Li₄¹¹⁺ as a triangle with a tail: a lower bound from the local energy of a combination of Slater functions

An electron moves around these fixed nuclei, with positions (x, y, z) in bohr:
  1: charge 3 at (0.21, 0, 0)
  2: charge 3 at (−0.83, 0.6, 0)
  3: charge 3 at (−0.83, −0.6, 0)
  4: charge 3 at (1.44, 0, 0)
E is the ground-state energy. In atomic units, without the constant repulsion between the nuclei, H = −∇²/2 + V, where V is the sum over the nuclei of −(charge)/(distance from the nucleus). Write Δ for ∇².
A variational calculation with many Gaussians gives E ≈ −12.35 (computed). The task is to prove a lower bound without a basis set.

Terms that are alike share a coefficient, and are written as sums:
  Σ is over all the nuclei
  Σ_A is over nucleus 1
  Σ_K is over the pairs (1, 2) and (1, 3), 1.2 apart
  Σ_L is over the pair (2, 3), 1.2 apart
  Σ_M is over the pair (1, 4), 1.2 apart
  Σ_T is over the triple (1, 2, 3)
Inside a sum, a, b and d are the electron's distances from the first, second and third nucleus. So |∇a| = 1 and Δa = 2/a, and c = ∇a·∇b is the cosine of the angle between the directions to the two nuclei. Also r² = x² + y² + z².

For a positive function P, which may have cusps but no kink across a surface, the local energy of φ = P is
  W = Hφ/φ = V − ΔP/(2P).
For any state ψ, integration by parts gives ⟨ψ|H − W|ψ⟩ = ∫|∇ψ − ψ∇φ/φ|²/2 ≥ 0, so E ≥ inf W (Barta's inequality). If P is a linear combination of fixed functions, W ≥ a given bound is one linear constraint on the coefficients for each point, so the best bound comes from linear programs, and needs no integrals. Only a few constraints are active. Adding a multiple of f to P changes W at the rate ((V − W)f − Δf/2)/P. The sum of these rates, weighted by the active constraints' Lagrange multipliers, is the rate at which the best bound starts to change, so it gives the coefficient's sign. The exception is an f that outgrows P far away, as a negative coefficient would then make P negative. Limits are for ε → 0⁺. Where W diverges, the constraint is that its leading coefficient is not negative, and the rates are those of that coefficient. The rates use the printed coefficients. Multipliers and optimized values are only computed. The multipliers add up to 1, apart from those where W diverges, and negligible ones are left out. “Proved” means that P > 0 and W ≥ the bound were verified for all configurations by interval arithmetic on boxes, with 1/r as a coordinate far away, and with each pole bounded through its coefficient. Proved bounds are rounded down, and the gaps and their percentages come from the bounds and E as printed.

Far away, W tends to −k²/2 if P falls off as exp(−kr), so the bound can only approach E if k ≤ √(−2E) ≈ 4.97. Start with equal orbitals on all the nuclei, P = Σ(exp(−4.6a)). At a nucleus, W has a pole with coefficient 4.6/P minus the charge. For one nucleus of each kind:
  nucleus 1: P ≈ 1.011, coefficient 1.550
  nucleus 2: P ≈ 1.008, coefficient 1.563
  nucleus 4: P ≈ 1.004, coefficient 1.582
No pole is negative, and E ≥ −18.6 is proved, which leaves a gap of 6.3 to the computed E. W is lowest at (−0.46, 0, 0), 0.67 from nucleus 1, which is constraint (1).

Each new term comes from a scan of simple ones, with exponents and constants sized from the variational calculation. Every candidate in turn is added, with all the coefficients roughly optimized, and is set aside if that fails or makes them very large. One of the rest is picked by how close its bound comes to the computed E, with a penalty for a long formula. The other candidates shown are sampled afterwards, favouring those that gain, but leaving out any that beat it or nearly tie. Pairs of the candidates shown are tried too, though some may be skipped. A pair is kept only if it looks clearly better than those tried that include the term picked and have no tiny coefficient. The search also tries dropping a term that it added earlier. These tries are reported only when they are adopted.

Round 1. About 120 candidates are tried for a term βf, including these:
  f = exp(−4.6√(0.5 + r²)), Δf = (21.16r²/(0.5 + r²) + 4.6r²/((0.5 + r²)√(0.5 + r²)) − 13.8/√(0.5 + r²)) exp(−4.6√(0.5 + r²)).
  f = Σ_K(a exp(−4.6b)), Δf = Σ_K((2/a − 9.2a/b + 21.16a − 9.2c) exp(−4.6b)). It outgrows P far away, so β ≥ 0.
  f = Σ_L(ab exp(−2.3a − 2.3b)), Δf = Σ_L((2a/b + 2b/a − 4.6a(2 + c) − 4.6b(2 + c) + 2c + 10.58ab(1 + c)) exp(−2.3a − 2.3b)). It outgrows P far away, so β ≥ 0.
  f = Σ_K((a + b)² exp(−2.3a − 2.3b)), Δf = Σ_K((4(a + b)/a − 4.6(a + b)²/a + 4(a + b)/b − 4.6(a + b)²/b + 4(1 + c) − 18.4(1 + c)(a + b) + 10.58(1 + c)(a + b)²) exp(−2.3a − 2.3b)). It outgrows P far away, so β ≥ 0.
  f = Σ_K(b² exp(−4.6a)), Δf = Σ_K((6 − 9.2b²/a + 21.16b² − 18.4bc) exp(−4.6a)). It outgrows P far away, so β ≥ 0.
With all the coefficients optimized again:
  f | rate at (1) | best β | bound
  exp(−4.6√(0.5 + r²)) | 1.4 | 15 | −16.5
  Σ_K(a exp(−4.6b)) | −2.5 | no gain (meaning under about 1% of what is left to gain)
  Σ_L(ab exp(−2.3a − 2.3b)) | 1.3 | 14 | −16.3
  Σ_K((a + b)² exp(−2.3a − 2.3b)) | 8.5 | 2.4 | −15.1
  Σ_K(b² exp(−4.6a)) | −4.7 | no gain
Keep Σ_K((a + b)² exp(−2.3a − 2.3b)), so that P = Σ(exp(−4.6a)) + β Σ_K((a + b)² exp(−2.3a − 2.3b)).
With β = 2.4, E ≥ −15.1 is proved, which leaves a gap of 2.8.
At the optimum, the active constraints are:
  (1) (0.92, 0, 0), 0.52 from nucleus 4: multiplier 0.83
  (2) (0.01, 0, 0), 0.20 from nucleus 1: multiplier 0.17

Round 2. About 120 candidates are tried for a term γf, including these:
  f = Σ_L(exp(−2.3a − 2.3b)), Δf = Σ_L((−4.6/a − 4.6/b + 10.58(1 + c)) exp(−2.3a − 2.3b)).
  f = Σ_M(exp(−2.3a − 4.6b)), Δf = Σ_M((−4.6/a − 9.2/b + 5.29(5 + 4c)) exp(−2.3a − 4.6b)).
  f = Σ_L(ab exp(−3a − 3b)), Δf = Σ_L((2a/b + 2b/a − 6a(2 + c) − 6b(2 + c) + 2c + 18ab(1 + c)) exp(−3a − 3b)).
  f = Σ_M(ab exp(−3a − 3b)), Δf = Σ_M((2a/b + 2b/a − 6a(2 + c) − 6b(2 + c) + 2c + 18ab(1 + c)) exp(−3a − 3b)).
  f = Σ_M((a − b)² exp(−2.3a − 2.3b)), Δf = Σ_M((4(a − b)/a − 4.6(a − b)²/a − 4(a − b)/b − 4.6(a − b)²/b + 4(1 − c) + 10.58(1 + c)(a − b)²) exp(−2.3a − 2.3b)).
  f = Σ_L(ab exp(−2.3a − 2.3b)).
  f = Σ_M((b − a) exp(−4.6b)), Δf = Σ_M((−2/a + 2/b − 18.4 + 9.2a/b − 21.16a + 21.16b + 9.2c) exp(−4.6b)).
With all the coefficients optimized again:
  f | rates at (1), (2) | weighted sum | best γ | bound
  Σ_L(exp(−2.3a − 2.3b)) | −0.0048, −0.11 | −0.023 | no gain
  Σ_M(exp(−2.3a − 4.6b)) | 0.93, −0.018 | 0.77 | 0.59 | −14.75
  Σ_L(ab exp(−3a − 3b)) | −0.0014, −0.022 | −0.0049 | −9.1 | −15.04
  Σ_M(ab exp(−3a − 3b)) | 0.38, −0.0090 | 0.31 | 14 | −14.71
  Σ_M((a − b)² exp(−2.3a − 2.3b)) | −0.94, 0.071 | −0.77 | −3.2 | −14.63
  Σ_L(ab exp(−2.3a − 2.3b)) | −0.0048, −0.073 | −0.016 | −1.9 | −15.05
  Σ_M((b − a) exp(−4.6b)) | 3.6, −0.024 | 3.0 | 0.16 | −14.75
Keep Σ_M((a − b)² exp(−2.3a − 2.3b)), so that P = Σ(exp(−4.6a)) + β Σ_K((a + b)² exp(−2.3a − 2.3b)) + γ Σ_M((a − b)² exp(−2.3a − 2.3b)).
With γ = −3 and β = 1.3, E ≥ −14.7 is proved, which leaves a gap of 2.4.

Round 3. About 120 candidates are tried for a term δf, including these:
  f = Σ_K(exp(−2.3a − 2.3b)/(a + b)), Δf = Σ_K((−4.6/(a(a + b)) − 4.6/(b(a + b)) + 10.58(1 + c)/(a + b) − 2/(a(a + b)²) − 2/(b(a + b)²) + 9.2(1 + c)/(a + b)² + 4(1 + c)/(a + b)³) exp(−2.3a − 2.3b)).
  f = Σ_M(b exp(−4.6a)), Δf = Σ_M((2/b − 9.2b/a + 21.16b − 9.2c) exp(−4.6a)).
  f = Σ_K((a − b)² exp(−2.3a − 2.3b)), Δf = Σ_K((4(a − b)/a − 4.6(a − b)²/a − 4(a − b)/b − 4.6(a − b)²/b + 4(1 − c) + 10.58(1 + c)(a − b)²) exp(−2.3a − 2.3b)).
  f = x² exp(−6√(0.2 + r²)), Δf = (2 + 36r²x²/(0.2 + r²) + 6r²x²/((0.2 + r²)√(0.2 + r²)) − 42x²/√(0.2 + r²)) exp(−6√(0.2 + r²)).
  f = Σ_K(a² exp(−4.6b)), Δf = Σ_K((6 − 9.2a²/b + 21.16a² − 18.4ac) exp(−4.6b)).
  f = Σ_T(exp(−1.6a − 1.6b − 1.6d)).
  f = Σ_M(exp(−3.68a − 0.92b)), Δf = Σ_M((−7.36/a − 1.84/b + 0.8464(17 + 8c)) exp(−3.68a − 0.92b)).
With all the coefficients optimized again:
  f | best δ | bound
  Σ_K(exp(−2.3a − 2.3b)/(a + b)) | 0.82 | −14.08
  Σ_M(b exp(−4.6a)) | 0.064 | −14.55
  Σ_K((a − b)² exp(−2.3a − 2.3b)) | 1.1 | −14.55
  x² exp(−6√(0.2 + r²)) | −1.6 | −14.59
  Σ_K(a² exp(−4.6b)) | −0.21 | −14.55
  Σ_T(exp(−1.6a − 1.6b − 1.6d)) | 2.5 | −14.02
  Σ_M(exp(−3.68a − 0.92b)) | no gain
Keep Σ_T(exp(−1.6a − 1.6b − 1.6d)), so that P = Σ(exp(−4.6a)) + β Σ_K((a + b)² exp(−2.3a − 2.3b)) + γ Σ_M((a − b)² exp(−2.3a − 2.3b)) + δ Σ_T(exp(−1.6a − 1.6b − 1.6d)).
With δ = 3, γ = −1.2 and β = 1.4, E ≥ −14.08 is proved, which leaves a gap of 1.7.
At the optimum, the active constraints are:
  (1) (0.551, 0, 0), 0.34 from nucleus 1: multiplier 0.71
  (2) (−0.07, 0.08, 0), 0.29 from nucleus 1: multiplier 0.29

Round 4. So far k = 4.6. Try other values in P = Σ(exp(−ka)) + β Σ_K((a + b)² exp(−0.5ka − 0.5kb)) + γ Σ_M((a − b)² exp(−0.5ka − 0.5kb)) + δ Σ_T(exp(−ka/3 − kb/3 − kd/3)), with k/3 rounded up to two digits, optimizing the coefficients for each:
  k = 3.5: −13.55
  k = 3.9: −13.58
  k = 4.3: −13.81
  k = 4.6: −14.02
  k = 4.9: −14.51
Keep k = 3.5, so that P = Σ(exp(−3.5a)) + β Σ_K((a + b)² exp(−1.75a − 1.75b)) + γ Σ_M((a − b)² exp(−1.75a − 1.75b)) + δ Σ_T(exp(−1.2a − 1.2b − 1.2d)).
With δ = 2.6, γ = −0.2 and β = 0, E ≥ −13.58 is proved, which leaves a gap of 1.2.

Round 5. About 120 candidates are tried for a term ηf, including these:
  f = Σ_A(exp(−3.5a)/(1 + a)), Δf = Σ_A((−7/(a(1 + a)) + 12.25/(1 + a) − 2/(a(1 + a)²) + 7/(1 + a)² + 2/(1 + a)³) exp(−3.5a)).
  f = Σ_K(exp(−1.75a − 1.75b)/(a + b)), Δf = Σ_K((−3.5/(a(a + b)) − 3.5/(b(a + b)) + 6.125(1 + c)/(a + b) − 2/(a(a + b)²) − 2/(b(a + b)²) + 7(1 + c)/(a + b)² + 4(1 + c)/(a + b)³) exp(−1.75a − 1.75b)).
  f = Σ_A(exp(−3.5a)), Δf = Σ_A((12.25 − 7/a) exp(−3.5a)).
  f = Σ_L(exp(−2.8a − 0.7b) + exp(−0.7a − 2.8b)), Δf = Σ_L((−5.6/a − 1.4/b + 0.49(17 + 8c)) exp(−2.8a − 0.7b) + (−1.4/a − 5.6/b + 0.49(17 + 8c)) exp(−0.7a − 2.8b)).
  f = Σ_M(exp(−3.5a)/(1 + b)), Δf = Σ_M((−7/(a(1 + b)) + 12.25/(1 + b) − 2/(b(1 + b)²) + 7c/(1 + b)² + 2/(1 + b)³) exp(−3.5a)).
  f = exp(−3.5√(0.2 + r²)), Δf = (12.25r²/(0.2 + r²) + 3.5r²/((0.2 + r²)√(0.2 + r²)) − 10.5/√(0.2 + r²)) exp(−3.5√(0.2 + r²)).
With all the coefficients optimized again:
  f | best η | bound
  Σ_A(exp(−3.5a)/(1 + a)) | 0.61 | −13.40
  Σ_K(exp(−1.75a − 1.75b)/(a + b)) | 0.25 | −13.36
  Σ_A(exp(−3.5a)) | 0.78 | −13.17
  Σ_L(exp(−2.8a − 0.7b) + exp(−0.7a − 2.8b)) | −0.34 | −13.32
  Σ_M(exp(−3.5a)/(1 + b)) | 1.3 | −13.46
  exp(−3.5√(0.2 + r²)) | 0.18 | −13.36
Keep Σ_A(exp(−3.5a)), so that P = Σ(exp(−3.5a)) + β Σ_K((a + b)² exp(−1.75a − 1.75b)) + γ Σ_M((a − b)² exp(−1.75a − 1.75b)) + δ Σ_T(exp(−1.2a − 1.2b − 1.2d)) + η Σ_A(exp(−3.5a)).
With η = 0.8, δ = 3.7, γ = −0.5 and β = 0, E ≥ −13.18 is proved, which leaves a gap of 0.83.

Round 6. The term Σ_K((a + b)² exp(−1.75a − 1.75b)) now adds little, as the others alone can reach −13.17.
Drop it, so that P = Σ(exp(−3.5a)) + γ Σ_M((a − b)² exp(−1.75a − 1.75b)) + δ Σ_T(exp(−1.2a − 1.2b − 1.2d)) + η Σ_A(exp(−3.5a)).
With η = 0.8, δ = 3.7 and γ = −0.5, E ≥ −13.18 is proved, which leaves a gap of 0.83.
At the optimum, the active constraints are:
  (1) (−0.09, 0.2, 0), 0.36 from nucleus 1: multiplier 0.997
  (2) (0.78, 0, 0), 0.57 from nucleus 1: multiplier 0.003
  (3) (ε − 0.83, 0.6, 0), on nucleus 2: the coefficient of 1/ε in W, multiplier 1.6

Round 7. About 120 candidates are tried for a term βf, including these:
  f = Σ_K(b exp(−3.5a)), Δf = Σ_K((2/b − 7b/a + 12.25b − 7c) exp(−3.5a)). It outgrows P far away, so β ≥ 0.
  f = Σ_L(exp(−1.75a − 1.75b)), Δf = Σ_L((−3.5/a − 3.5/b + 6.125(1 + c)) exp(−1.75a − 1.75b)).
  f = Σ_K(exp(−3a − 3b)), Δf = Σ_K((−6/a − 6/b + 18 + 18c) exp(−3a − 3b)).
  f = Σ_K(exp(−1.75a − 1.75b)/(a + b)).
With all the coefficients optimized again:
  f | rates at (1), (2), (3) | weighted sum | best β | bound
  Σ_K(b exp(−3.5a)) | −2.1, 1.8, −0.055 | −2.2 | no gain
  Σ_L(exp(−1.75a − 1.75b)) | −0.15, −0.023, −0.12 | −0.34 | −0.53 | −13.08
  Σ_K(exp(−3a − 3b)) | 0.29, −0.058, −0.0019 | 0.29 | 1.5 | −12.90
  Σ_K(exp(−1.75a − 1.75b)/(a + b)) | 0.87, −0.20, −0.049 | 0.79 | 0.41 | −12.93
Keep Σ_K(exp(−3a − 3b)), so that P = Σ(exp(−3.5a)) + γ Σ_M((a − b)² exp(−1.75a − 1.75b)) + δ Σ_T(exp(−1.2a − 1.2b − 1.2d)) + η Σ_A(exp(−3.5a)) + β Σ_K(exp(−3a − 3b)).
With β = 1.5, η = 1.1, δ = 3.3 and γ = −1, E ≥ −12.91 is proved, which leaves a gap of 0.56.

In all, P = Σ(exp(−3.5a)) − Σ_M((a − b)² exp(−1.75a − 1.75b)) + 3.3 Σ_T(exp(−1.2a − 1.2b − 1.2d)) + 1.1 Σ_A(exp(−3.5a)) + 1.5 Σ_K(exp(−3a − 3b))
gives E ≥ −12.91. The gap is 4.5% of the binding energy, −E.